Effective mass along ∇z from the ground state's density, in a rhombohedral lattice with space group R3̄

In the infinite continuum, H = −∇² + (∇²√ρ)/√ρ has ground state √ρ, where

ρ = 1 − 0.1 C₁ − 0.15 C₂
C₁ = cos(x + z) + cos(y − z) + cos(x − y − z)
C₂ = cos(2x − y + 3z) + cos(x − 2y − 3z) + cos(x + y − 3z)

The coordinates are the phases of the reciprocal basis vectors, in which ∇² = ∂x² + ∂x∂y + ∂y² + 0.25∂z². For small k along ∇z the lowest band is φ|k|². Bound φ = m/m*, which is also a mean-field condensate's superfluid fraction at this density.

Bounds are rounded outwards (lower ones down, upper ones up). Percentages come from the printed numbers.

For periodic u, the state √ρ exp(iκ(z + u)) has energy κ²J, where J = ⟨ρ|∇(z + u)|²⟩ is a mean over the cell. The best u is exact to order κ², so φ = min J/0.25. Term by term, 0.25 ≤ ρ ≤ 1.75, so φ ≥ 0.25. By Cauchy–Schwarz, any conserved current also gives a lower bound. A uniform one gives φ ≥ 1/⟨1/ρ⟩ ≥ 0.94, and straight streamlines (Leggett) the mean of each line's harmonic mean, φ ≥ 0.94. At fixed z, ρ averages to 1, so no u(z) improves on φ ≤ 1.

Any u has a residual r = ∇·ρ∇(z + u), and correcting it would lower J by exactly ⟨r (−∇·ρ∇)⁻¹ r⟩. Replacing ρ there by its extremes puts the minimum between J − R/0.25 and J − R/1.75, where R = ⟨r (−∇²)⁻¹ r⟩. These ten waves are needed, with −∇²f = tf:

wave | t | mean square
f₁ = sin(x + z) − sin(y − z) − sin(x − y − z) | 1.25 | 3/2
f₂ = sin(2x − y + 3z) − sin(x − 2y − 3z) − sin(x + y − 3z) | 5.25 | 3/2
f₃ = sin(x − 2z) − sin(y + 2z) − sin(x − y + 2z) | 2 | 3/2
f₄ = sin(2x + 2z) − sin(2y − 2z) − sin(2x − 2y − 2z) | 5 | 3/2
f₅ = sin(x + 4z) − sin(y − 4z) − sin(x − y − 4z) | 5 | 3/2
f₆ = sin(3x − 2y + 2z) − sin(2x + y − 2z) − sin(x − 3y − 2z) | 8 | 3/2
f₇ = sin(2x − 4z) − sin(2y + 4z) − sin(2x − 2y + 4z) | 8 | 3/2
f₈ = sin(3x − y + 4z) − sin(2x − 3y − 4z) − sin(x + 2y − 4z) | 11 | 3/2
f₉ = sin(2x − y − 6z) − sin(x − 2y + 6z) − sin(x + y + 6z) | 12 | 3/2
f₁₀ = sin(4x − 2y + 6z) − sin(2x − 4y − 6z) − sin(2x + 2y − 6z) | 21 | 3/2

∇z·∇C₁ = −0.25 f₁ and ∇z·∇C₂ = −0.75 f₂. So u = 0 has r = 0.025 f₁ + 0.1125 f₂ and R = 0.025²×(3/2)/1.25 + 0.1125²×(3/2)/5.25 ≈ 0.004366, giving 0.930 ≤ φ ≤ 0.991, which gains nothing from below. Next vary u in f₁ and f₂.

−∇·(C₁∇f₁) = −f₃ + (5/4) f₄
−∇·(C₂∇f₁) = −(1/2) f₃ − (1/4) f₄ + (1/4) f₅ − f₆ − f₇ + (7/4) f₈
−∇·(C₁∇f₂) = −(3/2) f₃ + (9/4) f₄ + (9/4) f₅ + 3 f₆ − 3 f₇ + (15/4) f₈
−∇·(C₂∇f₂) = −6 f₉ + (21/4) f₁₀

With coefficients c₁ and c₂, J = 0.25 − 0.075 c₁ − 0.3375 c₂ + 1.875 c₁² + 7.875 c₂². Near its minimum, u = 0.02 f₁ + 0.021 f₂ has J ≈ 0.24564 and
r = 0.00225 f₂ − 0.00665 f₃ + 0.006475 f₄ + 0.005475 f₅ + 0.0033 f₆ − 0.0093 f₇ + 0.013125 f₈ − 0.0189 f₉ + 0.0165375 f₁₀.
Then R ≈ 0.0001621 (its largest parts being 28% from f₉, 20% from f₃ and 14% from f₈), so 0.9799 ≤ φ ≤ 0.9822. The best u has the symmetry of ∇z·∇ρ, and all such waves up to a cutoff give:

symmetrized waves in u | J/0.25 ≤ | φ ≥ | φ ≤ | width/(1 − φ) | time
9 with t ≤ 5.25 | 0.9824 | 0.9804 | 0.9821 | 9.3% | 1 ms
20 with t ≤ 11 | 0.9822 | 0.9809 | 0.9820 | 6.0% | 1 ms
48 with t ≤ 19.25 | 0.98190 | 0.98149 | 0.98184 | 1.9% | 1 ms
106 with t ≤ 32 | 0.9817834 | 0.9817756 | 0.9817823 | 0.037% | 2 ms
239 with t ≤ 57 | 0.98178085 | 0.98178034 | 0.98178078 | 0.0024% | 6 ms

So 1.01855731 ≤ m*/m ≤ 1.01855778. Second order in ρ − 1 gives 1 − 0.004366/0.25, which is provably too high, by about 4.1% of 1 − φ. Along ∇x, φ lies in [0.9837, 0.9838], so that direction is lighter.

Changing the modulation gives:

ρ | second order | certified φ
1 − 0.05 C₁ − 0.075 C₂ | 0.9956 | [0.9955, 0.9956]
1 − 0.15 C₂ | 0.9855 | [0.9852, 0.9853]
1 − 0.1 C₁ | 0.9970 | [0.9969, 0.9970]